Weighted cluster bounds for the Hubbard model on the square-octagon lattice at n = 1

Spin-½ electrons move on an infinite two-dimensional lattice with sites A, B, C and D in each cell. Each cell's bonds, with the far end's cell offset in brackets, are of two types:
  α (in squares): A–B, A–D, B–C, C–D, with t = 1
  β (between squares): A–C(1,0), B–D(0,1), with t = 1.5
Each site has three bonds.

  H = −Σ_bonds t T_ij + Σ_sites (U/2) q_i²,

with T_ij = Σ_σ (c†_iσ c_jσ + h.c.) and q_i = n_i − 1. Here U = 6. There is n = 1 electron per site, and e is the ground-state energy per site. How well do clusters of 2 to 8 sites, and stars, bound e from below?

Bounds are rounded outwards (lower ones down, upper ones up), and levels are rounded down unless marked “about”. Gaps and percentages come from the printed numbers.

Single bonds. Sharing each site's terms equally among its bonds writes H as a sum of two-site operators h.
  α, 4 per cell: h = −T_12 + (q_1² + q_2²). Its covalent and even ionic singlets form [[0, −2], [−2, 2]]. With N = 0 to 4 electrons the lowest levels are 2, 0, 1 − √5 ≥ −1.2361, 0 and 2.
  β, 2 per cell: h = −1.5 T_12 + (q_1² + q_2²). Its covalent and even ionic singlets form [[0, −3], [−3, 2]]. The levels are 2, −0.5, 1 − √10 ≥ −2.1623, −0.5 and 2.
The minima add, so e ≥ [4 × (−1.2361) + 2 × (−2.1623)]/4 ≥ −2.3173.

Stars. Give each site its own terms and half of each of its bonds. Its neighbours then enter through a single orbital 2, with hopping ½√(Σt²).
  Σt² = 2 × 1² + 1.5², so h = −√1.0625 T_12 + 3 q_1², with lowest levels 3, 1.5 − 0.25√53 ≥ −0.3201, 1.5 − 0.5√26 ≥ −1.0496, 1.5 − 0.25√53 ≥ −0.3201 and 3 for N = 0 to 4.
So e ≥ 4 × (−1.0496)/4 = −1.0496.

Upper bounds come from trial states. Uncorrelated sites, filled at random so as to minimize just the on-site terms, have energy 0. A Hartree–Fock state in a doubled cell (local spins up to 0.40, hardly any net spin) gives e ≤ −0.6543. Separate strips holding 8/9 of the bonds, in matrix-product states of bond dimension 120, give e ≤ −0.7682. A gap is the distance from a lower bound to −0.7682, relative to the energy 0.7682 gained over the uncorrelated sites.

Anderson's clusters. Averaging a ground state over the lattice's symmetries keeps its energy and gives equivalent terms equal means. All sites are equivalent. So if a cluster operator h has the same total coefficient, for each type of term, as one cell of H, then 4e = ⟨h⟩, which is at least the lowest level λ of h over all sectors of particle number and Sᶻ. Particle–hole symmetry makes a chemical potential unnecessary. A cluster's means refer to the lowest state of h, or to a mixture if there are several. The table gives the lower bound on e when each total is shared equally, and when the shares are optimized. Sites are named by position, so B10 is site B of cell (1,0).
row | sites | shape | bonds | largest sector | equal weights | optimized | gap | seconds
(a) | A00 B00 D01 | path | 1α 1β | 9 | −1.5399 | −1.3916 | 81% | <0.1
(b) | A00 B00 D01 C10 | path | 1α 2β | 36 | −1.5738 | −1.3467 | 75% | <0.1
(c) | A00 B00 C00 D01 | star | 2α 1β | 36 | −1.2811 | −1.0320 | 34% | <0.1
(d) | A00 B00 C00 D00 D01 | 4-ring, one dangling site | 4α 1β | 100 | −1.3685 | −1.0175 | 32% | 0.1
(e) | A00 B00 C00 D00 D01 C10 | 4-ring, two dangling sites | 4α 2β | 400 | −1.1867 | −0.9762 | 27% | 0.2
(f) | A01 B10 A11 B11 C11 D11 D12 | 4-ring, three dangling sites | 4α 3β | 1225 | −1.0381 | −0.9441 | 23% | 0.7
(g) | A00 B00 A01 D01 B10 C10 C11 D11 | 8-ring | 4α 4β | 4900 | −1.1837 | −1.1837 | 54% | 1
(h) | A01 B10 A11 B11 C11 D11 D12 C21 | 4-ring, four dangling sites | 4α 4β | 4900 | −1.0011 | −0.9199 | 20% | 2
With equal weights (b), (d) and (g) each lose to some smaller cluster. Optimized, (e) with 6 sites beats every equal-weight row.

Number the sites as listed, from 1. Row (a) has bonds α 12, β 23. Its optimized weights round to
  h = −4 T_12 − 3 T_23 + 2.33 q_1² + 10.07 q_2² − 0.4 q_3².
With 0, 1, 2, … electrons the lowest levels are about 12.00, −0.37, −5.564, −5.566, −5.564, −0.37, 12.00. The proved minimum gives e ≥ −5.5665/4 ≥ −1.3917. A separate certificate, not shown, has less rounded coefficients, and its own minimum over all particle numbers gives −1.3916.

Row (d) has bonds α 12 14 23 34, β 25. Its optimized weights round to
  h = −3.84(T_12 + T_23)/2 − 0.16(T_14 + T_34)/2 − 3 T_25 + 0.19(q_1² + q_3²)/2 + 9.84 q_2² − 0.05 q_4² + 2.02 q_5².
The levels are about 12.00, 0.56, −3.60, −3.99, −4.069, −4.070, −4.069, −3.99, −3.60, 0.56, 12.00. The proved minimum gives e ≥ −4.0701/4 ≥ −1.0176. A separate certificate with less rounded coefficients gives −1.0175.

Row (e) has bonds α 12 14 23 34, β 16 25. Its optimized weights round to
  h = −2.13 T_12 − 1.85(T_14 + T_23)/2 − 0.02 T_34 − 3(T_16 + T_25)/2 + 10.22(q_1² + q_2²)/2 − 0.14(q_3² + q_4²)/2 + 1.92(q_5² + q_6²)/2.
The levels are about 12.00, 4.31, −1.02, −2.59, −3.887, −3.902, −3.907, −3.902, −3.887, −2.59, −1.02, 4.31, 12.00. The proved minimum gives e ≥ −3.9069/4 ≥ −0.9768. A separate certificate with less rounded coefficients gives −0.9762.

Row (h) has bonds α 34 36 45 56, β 15 26 38 47. In its certificate, h is the sum over rows of the coefficient times the average of the operators.
operators | equal share | mean at equal shares (uncertified) | optimized coefficient, rounded
q_i², total 12:
  q_1², q_2², q_7², q_8² | 1/2 | 0.14 | 1.32
  q_3², q_4², q_5², q_6² | 1/2 | 0.26 | 10.68
The terms that leave no choice add −4(T_34 + T_36 + T_45 + T_56)/4 − 3(T_15 + T_26 + T_38 + T_47)/4.
The levels are about 12.00, 7.20, 3.05, 0.83, −1.36, −2.05, −2.88, −3.32, −3.679, −3.32, −2.88, −2.05, −1.36, 0.83, 3.05, 7.20, 12.00. The proved minimum gives e ≥ −3.6795/4 ≥ −0.9199. Equal weights let ⟨q_3²⟩ exceed ⟨q_1²⟩ by 0.12, and the optimum brings both to about 0.23.

Reweighting (h) gains 0.0812, or 35% of its gap at equal weights.

The gap 0.1517 of (h) splits among the terms of H by the difference of their uncertified means:
term | coefficient per site | mean in the bound | in the best trial state | part of the gap
T_ij on α bonds | −1 | 0.6014 | 0.3114 | 0.2900
T_ij on β bonds | −0.75 | 1.3354 | 1.3340 | 0.0011
q_i² | 3 | 0.2277 | 0.1812 | −0.1395
These approximate parts add up to 0.1516.

Result: −0.9199 ≤ e ≤ −0.7682, a gap of 20%. The lower bound comes from row (h), as worked above. The best mean-field energy found, −0.6543, is too high by 0.1139 to 0.2656.